Temple and Schur bounds for Ni₄ as a centred triangle

All 4 sites are Ni²⁺ (s = 1). H = Σ J Sᵢ·Sⱼ over 6 bonds (model values, cm⁻¹):
J = 8 on 1–2, 1–3, 1–4
J = 5 on 2–4
J = 4 on 2–3
J = −4 on 3–4
Bound E(S), the lowest energy of total spin S, and find the ground state's spin.

Bounds are rounded outwards (lower ones down, upper ones up), and the squared elements w and the terms of Schur's sum are rounded up. Errors and differences come from the printed numbers.

With S(…) summing spins, H is H₀ = −4 S₃·S₄ + 4 S₂·S(3,4) + 8 S₁·S(2,3,4) plus V = S₂·S₄. If S(3,4) and S(2,3,4) have spins a and b, H₀ has Kambe's levels ε = −4 a(a+1) − 2 b(b+1) + 4 S(S+1) − 4. Also S₂·S₄ ≥ −1×(1 + 1) = −2.

By Weyl, a sector's nth level is at least its nth ε − 2; ρ is this bound for n = 2. Its first Kambe state has ⟨H⟩ = η ≥ E, where each bond of V adds J × projection factors × the dot product of the groups it joins. V's squared elements w to other states follow from 6j symbols, and only nonzero ones are listed. Temple gives E ≥ η − Σw/(ρ − η) if η < ρ. The Schur complement gives E ≥ L if L < ρ and Σ w/(ε − 2 − L) ≤ η − L.

S = 0, 3 multiplets: (a, b) = (2, 1) at ε = −32, (1, 1) at −16, (0, 1) at −8.
  η = −32 + 1×(1/2)×(−3) = −33.5, and ρ = −18.
  To (1, 1) at −16: w < 0.4167
  Temple: E ≥ −33.5 − 0.4167/15.5 ≥ −33.5269.
  Schur: L = −33.5269 works, as 0.4167/15.5269 ≤ 0.02684 ≤ 0.0269.

S = 1, 6 multiplets: (a, b) = (2, 2) at ε = −32, (2, 1) at −24, (1, 2) at −16, (1, 1) at −8, …
  η = −32 + 1×(1/2)×(−1) = −32.5, and ρ = −26.
  To (1, 2) at −16: w = 3/4 = 0.75
  Temple: E ≥ −32.5 − 0.75/6.5 ≥ −32.6154.
  Schur: L = −32.5516 works, as 0.75/14.5516 ≤ 0.05155 ≤ 0.0516.

Diagonalization certifies −33.5245498 ≤ E(0) ≤ −33.5245497. Errors from that upper end, relative to η − E ≈ −33.5 + 33.5245497 = 0.0245497, with Schur and Ritz keeping the lowest Kambe states exactly:
  Weyl: ≥ −34 (1937%)
  Temple: ≥ −33.5269 (9.6%)
  1 state: ≥ −33.5269 (9.6%), ≤ −33.5 (100%)
  2 states: ≥ −33.5245563 (0.027%), ≤ −33.524474 (0.31%)
Second-order perturbation theory, −33.5 − 0.4167/16 ≈ −33.5260, is too low by 5.9% of η − E.

For other spins Weyl gives E(2) ≥ −30 from (2, 3), E(3) ≥ −6 from (2, 3), E(4) ≥ 26 from (2, 3). So S = 0 is lowest, by between −32.5516 + 33.5245497 = 0.9729497 and −32.5 + 33.5245498 = 1.0245498 cm⁻¹.